Effective mass along ∇x from the ground state's density, in an orthorhombic lattice with space group Pmmn

In the infinite continuum, H = −∇² + (∇²√ρ)/√ρ has ground state √ρ, where

ρ = 1 − 0.2 C₁ + 0.2 C₂ − 0.4 C₃
C₁ = cos z
C₂ = sin x sin z
C₃ = sin y sin z

The coordinates are the phases of the reciprocal basis vectors, in which ∇² = ∂x² + 1.5∂y² + 0.5∂z². For small k along ∇x the lowest band is φ|k|². Bound φ = m/m*, which is also a mean-field condensate's superfluid fraction at this density.

Bounds are rounded outwards (lower ones down, upper ones up). Percentages come from the printed numbers.

For periodic u, the state √ρ exp(iκ(x + u)) has energy κ²J, where J = ⟨ρ|∇(x + u)|²⟩ is a mean over the cell. The best u is exact to order κ², so φ = min J. Subdividing the cell proves 0.36 ≤ ρ ≤ 1.64, so φ ≥ 0.36. By Cauchy–Schwarz, any conserved current also gives a lower bound. A uniform one gives φ ≥ 1/⟨1/ρ⟩ ≥ 0.92, and straight streamlines (Leggett) the mean of each line's harmonic mean, φ ≥ 0.98. At fixed x, ρ averages to 1, so no u(x) improves on φ ≤ 1.

Any u has a residual r = ∇·ρ∇(x + u), and correcting it would lower J by exactly ⟨r (−∇·ρ∇)⁻¹ r⟩. Replacing ρ there by its extremes puts the minimum between J − R/0.36 and J − R/1.64, where R = ⟨r (−∇²)⁻¹ r⟩. These six waves are needed, with −∇²f = tf:

wave | t | mean square
f₁ = cos x sin z | 1.5 | 1/4
f₂ = cos x sin y | 2.5 | 1/4
f₃ = cos x sin 2z | 3 | 1/4
f₄ = sin 2x | 4 | 1/2
f₅ = cos x sin y cos 2z | 4.5 | 1/8
f₆ = sin 2x cos 2z | 6 | 1/4

∇x·∇C₁ = 0, ∇x·∇C₂ = f₁ and ∇x·∇C₃ = 0. So u = 0 has r = 0.2 f₁ and R = 0.2²×(1/4)/1.5 ≈ 0.006667, giving 0.9814 ≤ φ ≤ 0.9960. Next vary u in f₁.

−∇·(C₁∇f₁) = f₃
−∇·(C₂∇f₁) = (1/2) f₄ − (3/4) f₆
−∇·(C₃∇f₁) = (1/2) f₂ − f₅

With coefficient c₁, J = 1 − 0.1 c₁ + 0.375 c₁². Near its minimum, u = 0.13 f₁ has J ≈ 0.993338 and
r = 0.005 f₁ + 0.026 f₂ + 0.026 f₃ − 0.013 f₄ − 0.052 f₅ + 0.0195 f₆.
Then R ≈ 0.000240 (its largest parts being 31% from f₅, 28% from f₂ and 23% from f₃), so 0.99267 ≤ φ ≤ 0.99320. The best u has the symmetry of ∇x·∇ρ, and all such waves up to a cutoff give:

symmetrized waves in u | J ≤ | φ ≥ | φ ≤ | width/(1 − φ) | time
1 with t ≤ 1.5 | 0.99334 | 0.99264 | 0.99319 | 7.9% | 0.7 ms
4 with t ≤ 3 | 0.99320 | 0.99285 | 0.99313 | 4.0% | 0.8 ms
10 with t ≤ 6 | 0.993069 | 0.993038 | 0.993062 | 0.35% | 0.4 ms
22 with t ≤ 10.5 | 0.9930575 | 0.9930534 | 0.9930566 | 0.046% | 0.8 ms
49 with t ≤ 18 | 0.99305572 | 0.99305554 | 0.99305568 | 0.0020% | 1 ms

So 1.00699288 ≤ m*/m ≤ 1.00699303. Second order in ρ − 1 gives 1 − 0.006667, which is provably too high, by about 4.0% of 1 − φ. Along ∇y, φ lies in [0.96857, 0.96858], so that direction is heavier. Along ∇z, φ lies in [0.96528, 0.96529], so that direction is heavier.

Changing the modulation gives:

ρ | second order | certified φ
1 − 0.1 C₁ + 0.1 C₂ − 0.2 C₃ | 0.99833 | [0.99831, 0.99832]
1 + 0.2 C₂ − 0.4 C₃ | 0.99333 | [0.99312, 0.99313]
1 − 0.2 C₁ − 0.4 C₃ | 1 | 1
1 − 0.2 C₁ + 0.2 C₂ | 0.99333 | [0.99323, 0.99324]